A characteristic polynomial for the quantum dimer model on a graph of six sites and twelve bonds

The bonds ⟨ij⟩ are 1–2, 1–3, 1–4, 2–3, 2–4, 2–5, 3–4, 3–5, 3–6, 4–5, 4–6, 5–6. The states are the coverings of all sites by disjoint bonds. Each way of re-pairing two dimers has amplitude −t, and adds v to the energy of the covering that allows it. Enclose the lowest eigenvalue E₀ for
  (a) t = 1; v = 3
  (b) t = 1; v = 0
  (c) t = 1; v = 5
  (d) t = 3; v = 5

Bounds are rounded outwards (lower ones down, upper ones up). Percentages come from the rounded numbers as printed.

(a) No off-diagonal element is positive, so by Perron–Frobenius some ground state is nonnegative and has every symmetry. Up to the site permutations (3 4) and (1 6)(2 5), the amplitudes (with their weights) are ψ₁ on [1–2 3–4 5–6] (1), ψ₂ on [1–2 3–5 4–6] (4), ψ₃ on [1–3 2–5 4–6] (2). The weight w counts the configurations that share an amplitude. H is symmetric for the squared norm Σ wψ², and ⟨H⟩ = Σ wψ(Hψ)/Σ wψ². On the amplitudes, H acts as
  (Hψ)₁ = 12ψ₁ − 4ψ₂
  (Hψ)₂ = −ψ₁ + 8ψ₂ − ψ₃
  (Hψ)₃ = −2ψ₂ + 8ψ₃
The sums of the principal minors, size by size, are 12 + 8 + 8 = 28; 92 + 96 + 62 = 250; 712. So q(x) = det(x − H) = x³ − 28x² + 250x − 712.

Expand about a whole number just below the spectrum: q(6 + u) = u³ − 10u² + 22u − 4. The roots u are real because H is Hermitian, and positive because the signs alternate. With cₖ the coefficient of uᵏ, Σ 1/u = −c₁/c₀ and Σ 1/u² = (c₁² − 2c₀c₂)/c₀², and each sum exceeds the term of the lowest root. Σ 1/u = 11/2 gives E₀ ≥ 6.1818 (Newton's step), and Σ 1/u² = (22² − 2·4·10)/4² gives E₀ ≥ 6 + 4/√404 ≥ 6.1990. The quotient of the sums is a weighted mean of the roots, so E₀ ≤ 6 + 22·4/404 ≤ 6.2179. The trial state ψ = (4, 6, 7) has Hψ = (24, 37, 44) and ⟨H⟩ = (96 + 888 + 616)/(16 + 144 + 98) = 800/129 ≤ 6.2016.

Hence 6.1990 ≤ E₀ ≤ 6.2016, a gap of 0.093% of the trial energy's depth below the best unsymmetrized configuration (at 9). Numerically (uncertified) E₀ ≈ 6.19956, so the upper bound has 78% of the slack.

(b) Now
  (Hψ)₁ = −4ψ₂
  (Hψ)₂ = −ψ₁ − ψ₂ − ψ₃
  (Hψ)₃ = −2ψ₂ − ψ₃
The minors add to −1 − 1 = −2; −4 − 1 = −5; 4. So q(x) = x³ + 2x² − 5x − 4.

Now q(−4 + u) = u³ − 10u² + 27u − 16. Σ 1/u = 27/16 gives E₀ ≥ −3.4075, and Σ 1/u² = (27² − 2·16·10)/16² gives E₀ ≥ −4 + 16/√409 ≥ −3.2089. Their quotient gives E₀ ≤ −4 + 27·16/409 ≤ −2.9437. The trial state ψ = (5, 4, 4) has Hψ = (−16, −13, −12) and ⟨H⟩ = (−80 − 208 − 96)/(25 + 64 + 32) = −384/121 ≤ −3.1735.

Hence −3.2089 ≤ E₀ ≤ −3.1735, a gap of 1.1% of the trial energy's depth below the best unsymmetrized configuration (at 0). Numerically E₀ ≈ −3.1774, so the lower bound has 89% of the slack.

(c) Now
  (Hψ)₁ = 20ψ₁ − 4ψ₂
  (Hψ)₂ = −ψ₁ + 14ψ₂ − ψ₃
  (Hψ)₃ = −2ψ₂ + 14ψ₃
The minors add to 20 + 14 + 14 = 48; 276 + 280 + 194 = 750; 3824. So q(x) = x³ − 48x² + 750x − 3824.

Now q(12 + u) = u³ − 12u² + 30u − 8. Σ 1/u = 15/4 gives E₀ ≥ 12.2666, and Σ 1/u² = (30² − 2·8·12)/8² gives E₀ ≥ 12 + 8/√708 ≥ 12.3006. Their quotient gives E₀ ≤ 12 + 30·8/708 ≤ 12.3390. The trial state ψ = (2, 4, 5) has Hψ = (24, 49, 62) and ⟨H⟩ = (48 + 784 + 620)/(4 + 64 + 50) = 726/59 ≤ 12.3051.

Hence 12.3006 ≤ E₀ ≤ 12.3051, a gap of 0.17% of the trial energy's depth below the best unsymmetrized configuration (at 15). Numerically E₀ ≈ 12.30230, so the upper bound has 62% of the slack.

(d) Now
  (Hψ)₁ = 20ψ₁ − 12ψ₂
  (Hψ)₂ = −3ψ₁ + 12ψ₂ − 3ψ₃
  (Hψ)₃ = −6ψ₂ + 12ψ₃
The minors add to 20 + 12 + 12 = 44; 204 + 240 + 126 = 570; 2088. So q(x) = x³ − 44x² + 570x − 2088.

Now q(6 + u) = u³ − 26u² + 150u − 36. Σ 1/u = 25/6 gives E₀ ≥ 6.2400, and Σ 1/u² = (150² − 2·36·26)/36² gives E₀ ≥ 6 + 36/√20628 ≥ 6.2506. Their quotient gives E₀ ≤ 6 + 150·36/20628 ≤ 6.2618. The trial state ψ = (5, 6, 6) has Hψ = (28, 39, 36) and ⟨H⟩ = (140 + 936 + 432)/(25 + 144 + 72) = 1508/241 ≤ 6.2573.

Hence 6.2506 ≤ E₀ ≤ 6.2573, a gap of 0.077% of the trial energy's depth below the best unsymmetrized configuration (at 15). Numerically E₀ ≈ 6.25080, so the upper bound has 97% of the slack.